Free energy of a five-colour plaquette model on the square lattice

Each site of the infinite square lattice has one of the colours a, b, c, d, e. Counting the distinct colours in it, each 2×2 block has Boltzmann weight 2 with one colour, two colours or three colours; 1 with four colours. Bound κ = lim Z^(1/N), where Z sums these weights on a rectangle of N sites with free boundaries. The free energy per site is −kT ln κ.

Bounds are rounded outwards (lower ones down, upper ones up), and the gaps between them come from the printed numbers.

Let λₙ and μₙ be the growth factors of Z per row on an open strip and on a cylinder, with rows of n sites. Building Z column by column instead uses a matrix S that is symmetric, because the weights are mirror symmetric. Rayleigh's principle for S, with half of a strip as trial vector, gives κ^(n−m) ≥ λₙ/λₘ for odd m < n, and tr Sⁿ gives κⁿ ≤ μₙ for even n (Calkin–Wilf).

Each growth factor is the top eigenvalue of a transfer matrix T. Rows equivalent under spatial symmetry or any permutation of the states form one class. Entry (i, j) sums the weights of all rows of class j that can follow one of class i.

Strip of 1, on a alone: λ₁ = 5.
Strip of 2, on aa, ab: T = [10 40; 10 34], so λ₂ = 22 + 4√34 ≈ 45.324.
Cylinder of 2, joined both ways round, on aa, ab: T = [20 80; 20 62], so μ₂ = 41 + √2041 ≈ 86.177.
Strip of 3, on aaa, aab, aba, abc: T = [20 160 80 240; 20 148 68 204; 20 136 62 174; 20 136 58 174] maps (9, 8, 7, 7) to (3700, 3268, 2920, 2892), so 3268/8 ≤ λ₃ ≤ 2920/7. Numerically, λ₃ ≈ 411.89.
Cylinder of 3, on aaa, aab, abc: T = [40 480 480; 40 396 348; 40 348 300] maps (43, 34, 30) to (32440, 25624, 22552), so 22552/30 ≤ μ₃ ≤ 32440/43. Numerically, μ₃ ≈ 752.92.
Cylinder of 4, on aaaa, aaab, aabb, aabc, abab, abac, abcd: T = [80 1280 640 3840 320 1920 1920; 80 1112 544 3024 248 1440 1392; 80 1088 568 3024 248 1392 1344; 80 1008 504 2688 196 1192 1180; 80 992 496 2352 230 1164 960; 80 960 464 2384 194 1094 994; 80 928 448 2360 160 994 1069] maps (13, 10, 10, 9, 8, 8, 8) to (88080, 69456, 68688, 60896, 55920, 54992, 53824), so 53824/8 ≤ μ₄ ≤ 55920/8. Numerically, μ₄ ≈ 6821.8.

Each eigenvalue lies between a Rayleigh quotient and the largest ratio (Tv)ᵢ/vᵢ of a positive vector (Collatz–Wielandt), and what follows uses those enclosures unrounded, or the exact values. The table takes the best m, and gives the least gap so far in ln κ over the estimated entropy, Δ ≈ 1.58 per site. The times at n = 3 and 5 include finding μₙ.
n | m | κ ≥ | κ ≤ | gap/Δ | time
2 | 1 | 9.0647 | 9.2832 | 1.5% | <0.01 s
3 | 1 | 9.0762 | – | 1.4% | 0.01 s
4 | 3 | 9.0870 | 9.0882 | 0.0084% | 0.03 s
5 | 3 | 9.0870 | – | 0.0084% | 0.1 s
6 | 5 | 9.087100 | 9.087111 | 7.7×10⁻⁵% | 0.7 s
7 | 5 | 9.087100 | – | 7.7×10⁻⁵% | 0.6 s
8 | 7 | 9.08710036 | 9.08710049 | 9.1×10⁻⁷% | 23 s

Parity matters here: λ₃/λ₂ = 9.08767 exceeds κ.

Altogether 2.206855865 ≤ ln κ ≤ 2.206855880. With all weights raised to the powers 1 ∓ 0.0005, μ₈ gives κ ≤ 9.08425138 and κ ≤ 9.08995060. As ln κ is convex in that power, chords to κ ≥ 9.08710036 bound its slope, the mean log weight per site: 0.627136 ≤ ⟨ln w⟩ ≤ 0.627218. So the entropy has 1.579637 ≤ ln κ − ⟨ln w⟩ ≤ 1.579720.